Local energies for a lattice exciton on a square with a triangular roof

The bonds ⟨ij⟩ are 1–2, 1–4, 1–5, 2–3, 2–5, 3–4. An electron hops with amplitude −t and a hole with −t′. They have energy U on the same site and V on bonded sites. Enclose the lowest eigenvalue E₀ for
  (a) t = 1; t′ = 4; U = −2; V = −2
  (b) t = 3; t′ = 4; U = −12; V = −2

Bounds are rounded outwards (lower ones down, upper ones up). Percentages come from the rounded numbers as printed.

(a) Let ψ depend on the particles' sites, in the order named. No off-diagonal element is positive, so by Perron–Frobenius some ground state is nonnegative and has every symmetry. Up to the site permutation (1 2)(3 4), the amplitudes (with their weights) are ψ₁ on [1,1] (2), ψ₂ on [1,2] (2), ψ₃ on [1,3] (2), ψ₄ on [1,4] (2), ψ₅ on [1,5] (2), ψ₆ on [3,1] (2), ψ₇ on [3,2] (2), ψ₈ on [3,3] (2), ψ₉ on [3,4] (2), ψ₁₀ on [3,5] (2), ψ₁₁ on [5,1] (2), ψ₁₂ on [5,3] (2), ψ₁₃ on [5,5] (1). The weight w counts the configurations that share an amplitude. H is symmetric for the squared norm Σ wψ², and ⟨H⟩ = Σ wψ(Hψ)/Σ wψ². On the amplitudes, H acts as
  (Hψ)₁ = −2ψ₁ − 5ψ₂ − 4ψ₄ − 4ψ₅ − ψ₇ − ψ₁₁
  (Hψ)₂ = −5ψ₁ − 2ψ₂ − 4ψ₃ − 4ψ₅ − ψ₆ − ψ₁₁
  (Hψ)₃ = −4ψ₂ − 5ψ₄ − ψ₉ − ψ₁₂
  (Hψ)₄ = −4ψ₁ − 5ψ₃ − 2ψ₄ − ψ₈ − ψ₁₂
  (Hψ)₅ = −4ψ₁ − 4ψ₂ − 3ψ₅ − ψ₁₀ − ψ₁₃
  (Hψ)₆ = −ψ₂ − 5ψ₇ − 4ψ₉ − 4ψ₁₀
  (Hψ)₇ = −ψ₁ − 5ψ₆ − 2ψ₇ − 4ψ₈ − 4ψ₁₀
  (Hψ)₈ = −ψ₄ − 4ψ₇ − 2ψ₈ − 5ψ₉
  (Hψ)₉ = −ψ₃ − 4ψ₆ − 5ψ₈ − 2ψ₉
  (Hψ)₁₀ = −ψ₅ − 4ψ₆ − 4ψ₇ − ψ₁₀
  (Hψ)₁₁ = −ψ₁ − ψ₂ − 6ψ₁₁ − 4ψ₁₂ − 4ψ₁₃
  (Hψ)₁₂ = −ψ₃ − ψ₄ − 4ψ₁₁ − 4ψ₁₂
  (Hψ)₁₃ = −2ψ₅ − 8ψ₁₁ − 2ψ₁₃
The row sums are −17, −17, −11, −13, −13, −14, −16, −12, −12, −10, −16, −10, −12, so E₀ ≥ −17 (Gershgorin).

For any positive ψ, the lowest level is a weighted average of the entry-by-entry ratios Hψ/ψ, as the overlap of ψ with that nonnegative ground state shows. So the least ratio is a lower bound (Barta), while ⟨H⟩ is an upper bound. ψ = (6, 6, 4, 4, 5, 4, 4, 3, 3, 3, 5, 3, 4) gives Hψ = (−87, −87, −50, −58, −70, −50, −58, −41, −41, −40, −70, −40, −58), with ratios of about −14.5, −14.5, −12.5, −14.5, −14, −12.5, −14.5, −13.67, −13.67, −13.33, −14, −13.33, −14.5. The least gives E₀ ≥ −29/2 = −14.5, and ⟨H⟩ = (−1044 − 1044 − 400 − 464 − 700 − 400 − 464 − 246 − 246 − 240 − 700 − 240 − 232)/(72 + 72 + 32 + 32 + 50 + 32 + 32 + 18 + 18 + 18 + 50 + 18 + 16) = −321/23 ≤ −13.9565.

ψ = (85, 83, 48, 54, 69, 41, 46, 34, 32, 32, 67, 37, 56) gives Hψ = (−1190, −1167, −671, −759, −967, −569, −646, −466, −446, −449, −942, −518, −786), with ratios of about −14, −14.06, −13.98, −14.06, −14.01, −13.88, −14.04, −13.71, −13.94, −14.03, −14.06, −14, −14.04. The least gives E₀ ≥ −1167/83 ≥ −14.0603, and ⟨H⟩ = (−202300 − 193722 − 64416 − 81972 − 133446 − 46658 − 59432 − 31688 − 28544 − 28736 − 126228 − 38332 − 44016)/(14450 + 13778 + 4608 + 5832 + 9522 + 3362 + 4232 + 2312 + 2048 + 2048 + 8978 + 2738 + 3136) ≤ −14.0113.

Hence −14.0603 ≤ E₀ ≤ −14.0113, a gap of 0.41% of the trial energy's depth below the best unsymmetrized configuration (at −2). Numerically (uncertified) E₀ ≈ −14.0123, so the lower bound has 98% of the slack.

(b) Now
  (Hψ)₁ = −12ψ₁ − 7ψ₂ − 4ψ₄ − 4ψ₅ − 3ψ₇ − 3ψ₁₁
  (Hψ)₂ = −7ψ₁ − 2ψ₂ − 4ψ₃ − 4ψ₅ − 3ψ₆ − 3ψ₁₁
  (Hψ)₃ = −4ψ₂ − 7ψ₄ − 3ψ₉ − 3ψ₁₂
  (Hψ)₄ = −4ψ₁ − 7ψ₃ − 2ψ₄ − 3ψ₈ − 3ψ₁₂
  (Hψ)₅ = −4ψ₁ − 4ψ₂ − 5ψ₅ − 3ψ₁₀ − 3ψ₁₃
  (Hψ)₆ = −3ψ₂ − 7ψ₇ − 4ψ₉ − 4ψ₁₀
  (Hψ)₇ = −3ψ₁ − 7ψ₆ − 2ψ₇ − 4ψ₈ − 4ψ₁₀
  (Hψ)₈ = −3ψ₄ − 4ψ₇ − 12ψ₈ − 7ψ₉
  (Hψ)₉ = −3ψ₃ − 4ψ₆ − 7ψ₈ − 2ψ₉
  (Hψ)₁₀ = −3ψ₅ − 4ψ₆ − 4ψ₇ − 3ψ₁₀
  (Hψ)₁₁ = −3ψ₁ − 3ψ₂ − 6ψ₁₁ − 4ψ₁₂ − 4ψ₁₃
  (Hψ)₁₂ = −3ψ₃ − 3ψ₄ − 4ψ₁₁ − 4ψ₁₂
  (Hψ)₁₃ = −6ψ₅ − 8ψ₁₁ − 12ψ₁₃
The row sums are −33, −23, −17, −19, −19, −18, −20, −26, −16, −14, −20, −14, −26, so E₀ ≥ −33.

ψ = (6, 4, 3, 3, 3, 3, 3, 3, 2, 2, 3, 2, 4) gives Hψ = (−142, −92, −49, −66, −73, −49, −65, −71, −46, −39, −72, −38, −90), with ratios of about −23.67, −23, −16.33, −22, −24.33, −16.33, −21.67, −23.67, −23, −19.5, −24, −19, −22.5. The least gives E₀ ≥ −73/3 ≥ −24.3334, and ⟨H⟩ = (−1704 − 736 − 294 − 396 − 438 − 294 − 390 − 426 − 184 − 156 − 432 − 152 − 360)/(72 + 32 + 18 + 18 + 18 + 18 + 18 + 18 + 8 + 8 + 18 + 8 + 16) = −2981/135 ≤ −22.0814.

ψ = (19, 12, 6, 8, 10, 6, 8, 9, 5, 5, 10, 5, 13) gives Hψ = (−438, −269, −134, −176, −228, −132, −171, −199, −115, −101, −225, −102, −296), with ratios of about −23.05, −22.42, −22.33, −22, −22.8, −22, −21.375, −22.11, −23, −20.2, −22.5, −20.4, −22.77. The least gives E₀ ≥ −438/19 ≥ −23.0527, and ⟨H⟩ = (−16644 − 6456 − 1608 − 2816 − 4560 − 1584 − 2736 − 3582 − 1150 − 1010 − 4500 − 1020 − 3848)/(722 + 288 + 72 + 128 + 200 + 72 + 128 + 162 + 50 + 50 + 200 + 50 + 169) ≤ −22.4853.

Hence −23.0527 ≤ E₀ ≤ −22.4853, a gap of 5.4% of the trial energy's depth below the best unsymmetrized configuration (at −12). Numerically E₀ ≈ −22.5224, so the lower bound has 93% of the slack.